Bounds on the addition energy of a nine-site piece of the triangular lattice in the Hubbard model

The sites, with one orbital each, lie on a triangular grid:

   1       2   3
 4   5   6       7
           8   9

The 10 nearest-neighbour bonds are 2–3, 4–5–6, 8–9, 1–4, 1–5, 2–6, 3–7, 6–8 and 7–9. The Hamiltonian is H = −t Σ hᵢⱼ + U Σ nᵢ↑nᵢ↓, where hᵢⱼ = Σσ (c†ᵢσ cⱼσ + h.c.) hops along a bond. Here t = −1 and U = 6, so energies are in units of |t|.

E(N) is the lowest energy of this finite lattice model with N electrons and any spin. We bound Δ = E(7) + E(5) − 2E(6).

Bounds are rounded outwards (lower ones down, upper ones up). Differences and percentages come from the printed numbers.

The one-electron levels are −2.1537, −1.4468, −1 (twice), −0.5926, 1 (twice), 1.8451 and 2.3479, so six free electrons leave an open shell, with two in the two orbitals at −1.

energy | N = 5 | N = 6 | N = 7 | second difference
free electrons | −8.2010 | −9.2010 | −10.2010 | 0.0000
least interaction energy | 0 | 0 | 0 | 0
best determinant found (upper bounds) | −6.290 | −5.856 | −5.131 | 0.291
Lanczos vector (upper bounds) | −6.599 | −6.837 | −6.279 | 0.796

The Lanczos vectors have spins 1/2, 0 and 1/2. To prove Δ > 0, lower bounds on E(5) and E(7) must add up to more than 2×(−6.837) = −13.674. For each N we minimize ⟨H⟩ over moments for which ⟨A†B⟩ is a positive semidefinite matrix and ⟨A†(Σnᵢ − N)⟩ = 0, averaging over the four permutations of the sites that preserve H, and verify the dual solution in interval arithmetic. For N = 5 and 7 every multiplet has a member with total Sᶻ = ½, so that is fixed too. Operators that lead to an impossible sector are set to annihilate the state. Rung 0 draws A and B from 1, cᵢσ, nᵢ, nᵢ↑nᵢ↓, cᵢ↑cᵢ↓ and the spins Sᵢ, and each later rung adds a family, all together with adjoints, spin-rotated images and i ↔ j.

rung | added | most moments | seconds | E(5) ≥ | E(6) ≥ | E(7) ≥ | Δ ≥ | Δ ≤
0 | – | 256 | 0.2 | −8.201 | −9.201 | −10.201 | −4.728 | 5.524
1 | nᵢ↓cᵢ↑ on the 9 sites | 364 | 0.3 | −7.501 | −8.217 | −7.931 | −1.758 | 3.556
2 | Sᶻᵢcⱼ↑ + S⁻ᵢcⱼ↓ on the 10 bonds | 754 | 1.3 | −7.047 | −7.262 | −6.858 | −0.231 | 1.646
3 | Sᶻᵢcₖ↑ + S⁻ᵢcₖ↓ on the 10 pairs i, k two bonds apart | 1416 | 5.3 | −6.948 | −7.207 | −6.801 | −0.075 | 1.536
4 | c†ᵢσ cⱼσ′ and cᵢσ cⱼσ′ on the 10 bonds | 1869 | 9.7 | −6.926 | −7.188 | −6.789 | −0.041 | 1.498
5 | S⁺ᵢcⱼ↓ on the 10 bonds | 2607 | 26 | −6.918 | −7.188 | −6.780 | −0.024 | 1.498
6 | nᵢcⱼ↑ on the 10 bonds | 3500 | 52 | −6.888 | −7.147 | −6.699 | 0.087 | 1.416
7 | three-site density matrices, ρ ⪰ 0 on the 11 connected triples | 3990 | 61 | −6.845 | −7.068 | −6.610 | 0.219 | 1.258

Rung 6 is the first to prove Δ > 0. By the last, six electrons are favoured over both 5 and 7 for every chemical potential between −6.837 + 6.845 = 0.008 and −6.610 + 6.837 = 0.227. The last brackets on the three energies are 0.246, 0.231 and 0.331 wide, which makes that on Δ 1.039 wide, or 131% of the trial states' |Δ|.

Rung 5 gives these bounds when it is told less about the sector.

rung 5 with | E(5) ≥ | E(6) ≥ | E(7) ≥ | Δ ≥ | Δ ≤
no condition on Sᶻ | −6.931 | −7.188 | −6.801 | −0.058 | 1.498
only ⟨Σnᵢ⟩ = N | −6.935 | −7.190 | −6.802 | −0.063 | 1.502

These are some of the last rung's uncertified moments, with the symmetry-averaged trial states' in brackets.

moment | N = 5 | N = 6 | N = 7
⟨n₁⟩ | 0.627 (0.644) | 0.666 (0.664) | 0.750 (0.706)
⟨n₂⟩ | 0.500 (0.426) | 0.652 (0.642) | 0.798 (0.843)
⟨n₃⟩ | 0.525 (0.506) | 0.661 (0.672) | 0.802 (0.838)
⟨n₅⟩ | 0.624 (0.662) | 0.684 (0.686) | 0.741 (0.735)
⟨n₆⟩ | 0.567 (0.631) | 0.679 (0.679) | 0.780 (0.755)
⟨n₇⟩ | 0.507 (0.555) | 0.679 (0.679) | 0.778 (0.736)
Σ⟨nᵢ↑nᵢ↓⟩ | 0.063 (0.089) | 0.138 (0.157) | 0.258 (0.276)

Around other electron numbers, rung 4 gives:

N | E(N) ≥ | E(N) ≤ | Δ ≥ | trial Δ | Δ ≤
2 | −3.966 | −3.956 | – | – | –
3 | −5.143 | −5.078 | 0.026 | 0.130 | 0.260
4 | −6.164 | −6.070 | 0.071 | 0.463 | 0.651
5 | −6.926 | −6.599 | −0.154 | 0.291 | 0.945
6 | −7.188 | −6.837 | −0.041 | 0.796 | 1.498
7 | −6.789 | −6.279 | −0.516 | 0.437 | 1.457
8 | −5.886 | −5.284 | −0.347 | 0.423 | 1.627
9 | −4.126 | −3.866 | 1.610 | 2.511 | 3.031
10 | −0.236 | 0.063 | – | – | –